The equation of state of the spinless t–V model on a chain with four-rings and five sites per cell

Spinless fermions move on an infinite one-dimensional lattice with sites A, B, C, D and E in each cell. Each cell's bonds, with the far end's cell offset in brackets, are of four types:
  α: A–D, B–D
  β: A–E, B–C(1)
  γ: C–D, D–E(1)
  δ: C–E
Coordination numbers are 2 for A and B, 3 for C and E, and 4 for D.

  H = Σ_bonds [−t T_ij + V n_i n_j],

with T_ij = c†_i c_j + h.c. and n_i = c†_i c_i. Here t = 1 and V = 0.5. Let e(n) be the ground-state energy per site at n fermions per site. What do bounds on it prove about the chemical potential, the charge gap at n = 4/5 and phase separation?

Bounds are rounded outwards (lower ones down, upper ones up), and a tiny safety margin can shift even round values. Percentages come from the printed numbers.

Lower bounds come from Anderson's argument. In a symmetry-averaged state equivalent terms have equal means, so one cell of H − μ Σ n_i has the same mean as any cluster operator h with the same total coefficient for each type of term. That mean is at least the lowest level of h over all particle numbers. The equivalent sites are A ~ B and C ~ E. The coefficients are optimized on the sites B0 D0 A1 C1 D1 E1, and then on A0 B0 C0 D0 E0 A1 B1 C1 D1 E1 A2 C2 E2, in 3 s a point. Sites are named by position, so B1 is site B of cell 1. Upper bounds are from matrix-product states of bond dimension up to 56. The gap between the two is given relative to the energy that the upper bound gains over uncorrelated sites, filled at random.

At n = 4/5, with sites numbered from 1 as listed, the coefficients on six sites, at μ = 3.04, round to
  h = −2(T_12 + T_35)/2 − 2(T_14 + T_36)/2 − 2(T_26 + T_45)/2 − T_46 + (n_1 n_2 + n_3 n_5)/2 + (n_1 n_4 + n_3 n_6)/2 + (n_2 n_6 + n_4 n_5)/2 + 0.5 n_4 n_6 − 6.08(n_1 + n_3)/2 − 6.08(n_4 + n_6)/2 − 3.04(n_2 + n_5)/2.
With 0, 1, 2, … fermions the lowest levels are about 0.00, −5.18, −8.79, −11.10, −12.807, −12.806, −11.70. The proved minimum gives e ≥ [−12.8067 + 3.04 × 4]/5 ≥ −0.1294. A separate certificate, not shown, has less rounded coefficients, and its own minimum over all particle numbers gives −0.1293.

The table's other lower bounds, including all those on 13 sites, come from separate certificates that are not shown. Unless stated otherwise, what follows uses the better lower bound in each row. Each certificate holds at every density, as a line of slope μ below e(n).
n | lower bound, 6 sites | lower bound, 13 sites | upper bound | uncorrelated sites | gap | the better bound's line
1/10 | −0.2936 | −0.2859 | −0.2801 | 0.0070 | 2.0% | −0.0327 − 2.532n
1/5 | −0.5216 | −0.4922 | −0.4818 | 0.0280 | 2.0% | −0.2022 − 1.45n
3/10 | −0.6512 | −0.5720 | −0.5593 | 0.0630 | 2.0% | −0.4439 − 0.427n
2/5 | −0.6609 | −0.6032 | −0.5951 | 0.1120 | 1.1% | −0.5752 − 0.07n
1/2 | −0.6612 | −0.5845 | −0.5694 | 0.1750 | 2.0% | −0.9975 + 0.826n
3/5 | −0.5336 | −0.4600 | −0.4476 | 0.2520 | 1.8% | −1.2532 + 1.322n
7/10 | −0.4007 | −0.3208 | −0.3071 | 0.3430 | 2.1% | −1.41 + 1.556n
4/5 | −0.1293 | −0.1044 | −0.0943 | 0.4480 | 1.9% | −2.446 + 2.927n
9/10 | 0.2499 | 0.2574 | 0.2634 | 0.5670 | 2.0% | −3.4218 + 4.088n
Exactly, e(0) = 0 and e(1) = 0.7.

Since e is convex, its slopes on either side of n lie between those of any chords to a lower and a higher density. The best chords give:
  n = 1/10: μ ≥ (−0.2859 − 0)/0.1 ≥ −2.86 and μ ≤ (−0.4818 + 0.2859)/0.1 ≤ −1.95
  n = 1/5: μ ≥ (−0.4922 + 0.2801)/0.1 ≥ −2.13 and μ ≤ (−0.5593 + 0.4922)/0.1 ≤ −0.67
  n = 3/10: μ ≥ (−0.5720 + 0.4818)/0.1 ≥ −0.91 and μ ≤ (−0.5951 + 0.5720)/0.1 ≤ −0.23
  n = 2/5: μ ≥ (−0.6032 + 0.5593)/0.1 ≥ −0.44 and μ ≤ (−0.5694 + 0.6032)/0.1 ≤ 0.34
  n = 1/2: μ ≥ (−0.5845 + 0.5951)/0.1 ≥ 0.10 and μ ≤ (−0.4476 + 0.5845)/0.1 ≤ 1.37
  n = 3/5: μ ≥ (−0.4600 + 0.5694)/0.1 ≥ 1.09 and μ ≤ (−0.3071 + 0.4600)/0.1 ≤ 1.53
  n = 7/10: μ ≥ (−0.3208 + 0.4476)/0.1 ≥ 1.26 and μ ≤ (−0.0943 + 0.3208)/0.1 ≤ 2.27
  n = 4/5: μ ≥ (−0.1044 + 0.3071)/0.1 ≥ 2.02 and μ ≤ (0.2634 + 0.1044)/0.1 ≤ 3.68
  n = 9/10: μ ≥ (0.2574 + 0.0943)/0.1 ≥ 3.51 and μ ≤ (0.7 − 0.2574)/0.1 ≤ 4.43
The charge gap at n = 4/5, the jump of the slope, is at most 3.68 − 2.02 = 1.66. Chords cannot show that it is positive.

If two densities coexist, e is linear between them. That rules out these pairs, and any that enclose them:
  0 and 1/5: mixed with weights 1/2 and 1/2, they have energy at least −0.2461, but e(1/10) ≤ −0.2801;
  1/10 and 3/10: mixed with weights 1/2 and 1/2, they have energy at least −0.4290, but e(1/5) ≤ −0.4818;
  1/5 and 2/5: mixed with weights 1/2 and 1/2, they have energy at least −0.5477, but e(3/10) ≤ −0.5593;
  3/10 and 1/2: mixed with weights 1/2 and 1/2, they have energy at least −0.5783, but e(2/5) ≤ −0.5951;
  2/5 and 3/5: mixed with weights 1/2 and 1/2, they have energy at least −0.5316, but e(1/2) ≤ −0.5694;
  3/5 and 4/5: mixed with weights 1/2 and 1/2, they have energy at least −0.2822, but e(7/10) ≤ −0.3071;
  7/10 and 9/10: mixed with weights 1/2 and 1/2, they have energy at least −0.0317, but e(4/5) ≤ −0.0943;
  4/5 and 1: mixed with weights 1/2 and 1/2, they have energy at least 0.2978, but e(9/10) ≤ 0.2634.

At a given μ the density minimizes e − μn. A line a + sn and a trial value Φ of e − μn then require a + (s − μ)n ≤ Φ.
  At μ = −1 the state with n = 1/5 reaches −0.2818, so n ≥ (−0.2818 + 0.2022)/(−1.45 + 1) ≥ 0.17 and n ≤ (−0.2818 + 0.4439)/(−0.427 + 1) ≤ 0.29.
  At μ = 0 the state with n = 2/5 reaches −0.5951, so n ≥ (−0.5951 + 0.4439)/(−0.427) ≥ 0.35 and n ≤ (−0.5951 + 0.9975)/0.826 ≤ 0.49.
  At μ = 1.5 the state with n = 7/10 reaches −1.3571, so n ≥ (−1.3571 + 1.2532)/(1.322 − 1.5) ≥ 0.58 and n ≤ (−1.3571 + 2.4460)/(2.927 − 1.5) ≤ 0.77.
  At μ = 3 the state with n = 4/5 reaches −2.4943, so n ≥ (−2.4943 + 1.4100)/(1.556 − 3) ≥ 0.75 and n ≤ (−2.4943 + 3.4218)/(4.088 − 3) ≤ 0.86.